A one-dimensional cluster A₅B with contact forces

The real line holds five bosons A of mass 9 and one particle B of mass 1. H = Σpᵢ²/2mᵢ + Σgᵢⱼδ(xᵢ − xⱼ) over 15 pairs (ħ = 1), where g(AA) = −3 and g(AB) = −1. Is A₅B stable, and where is the bottom E of its spectrum?

Decimal bounds, including those on the margin of stability, are rounded outwards (lower ones down, upper ones up). Percentages come from the printed bounds.

A pair of reduced mass μ has the cusp exp(−κ|x|), with κ = −μg: κ(AA) = 3 × 9/2 = 27/2 and κ(AB) = 1 × 9/10 = 9/10. So A₂ is bound at −½ × 27/2 × 3 = −81/4 and AB is bound at −½ × 9/10 × 1 = −9/20.

Hall–Post: the internal kinetic energy is the sum of the pairs' relative ones with weights (mᵢ + mⱼ)/46, and each weight divides that pair's energy. That gives E ≥ −10 × (81/4)/(9/23) − 5 × (9/20)/(5/23) = −10557/20 = −527.8500.

Barta: E is at least the least Hψ/ψ of any positive ψ. The product ψ of the 15 cusps cancels every δ, and decays in each gap at the rate a = Σκ of the pairs spanning it. With vᵢ = −∂ᵢ ln ψ/mᵢ, the three orderings up to reflection have
ordering | a | v | Hψ/ψ = −Σ½mv² | probability
AAAAAB | 549/10, 414/5, 837/10, 288/5, 9/2 | −61/10, −31/10, −1/10, 29/10, 59/10, 9/2 | −33489/200 − 8649/200 − 9/200 − 7569/200 − 31329/200 − 81/8 = −8307/20 | 1403/1598
AAAABA | 549/10, 414/5, 837/10, 288/5, 549/10 | −61/10, −31/10, −1/10, 29/10, 27/10, 61/10 | −33489/200 − 8649/200 − 9/200 − 7569/200 − 729/200 − 33489/200 = −41967/100 | 115/1598
AAABAA | 549/10, 414/5, 837/10, 414/5, 549/10 | −61/10, −31/10, −1/10, 9/10, 31/10, 61/10 | −33489/200 − 8649/200 − 9/200 − 81/200 − 8649/200 − 33489/200 = −42183/100 | 40/799
The least value, in AAABAA, proves E ≥ −42183/100 = −421.8300. The probabilities go as 1/Πa, and averaging gives E ≤ −28287/68 ≤ −415.9852.

The v need not be a gradient. Squaring ∂ᵢ + mᵢvᵢ proves E ≥ −max Σ½mv² whenever the separation speeds of two neighbours, before and after their exchange, add up to at least −2g: 6 for AA and 2 for AB. The optimum rounds to this, with v reversed and negated in mirror images.
ordering | v | Σ½mv²
AAAAAB | −6.1, −3.1, −0.1, 2.9, 5.9, 4.64 | 415.9898
AAAABA | −6.09, −3.09, −0.09, 2.91, 2.78, 6.04 | 416.0372
AAABAA | −6.07, −3.07, −0.07, 0.93, 3.06, 6.06 | 416.061
In AAAAAB, for instance, AA has 2 × 3 = 6 and AB has −1.26 + 3.26 = 2 with AAAABA. Hence E ≥ −416.061.

For an upper bound, let the rate in a gap depend freely on the two groups that it separates: a = 54.9 for A–A₄B, 4.6 for B–A₅, 82.8 for A₂–A₃B, 57.7 for AB–A₄ and 83.7 for A₃–A₂B.
ordering | probability | v | Σ½mv² | contacts Σga
AAAAAB | 0.8755 | −6.1, −3.1, −0.1, 26/9, 5.9, 4.6 | 415.5 | −164.7 − 248.4 − 251.1 − 173.1 − 4.6 = −841.9
AAAABA | 0.0734 | −6.1, −3.1, −0.1, 26/9, 2.8, 6.1 | 419.7 | −164.7 − 248.4 − 251.1 − 57.7 − 54.9 = −776.8
AAABAA | 0.0511 | −6.1, −3.1, −0.1, 0.9, 3.1, 6.1 | 421.8 | −164.7 − 248.4 − 83.7 − 82.8 − 164.7 = −744.3
The unrounded entries give E ≤ −415.9929, and sums of 3, 8 and 24 such functions, which lack in–out correlation between identical particles, give −415.9939, −415.9939 and −415.9942 (0.44 s).

Against E ≤ −415.9942, relative gaps are 27% for Hall–Post, 1.4% for Barta and 0.00065% for the unrounded v, whose bound is −415.9969 (10 ms). Uncertified, the optimum's multipliers (and the trial state) give probability 0.874 (0.875) to AAAAAB, 0.074 (0.074) to AAAABA and 0.052 (0.051) to AAABAA, while ⟨δ⟩ is 27.04 (27.03) for AA and 4.19 (4.19) for AB.

The same bound on the fragments gives thresholds of −405 for B + A₅, at least −209.5482 for A + A₄B, −4059/20 for AB + A₄, at least −105.2242 for A₂ + A₃B and at least −103.0248 for A₃ + A₂B. So A₅B is stable, by at least 10.9942 and at most 10.9969, against B + A₅.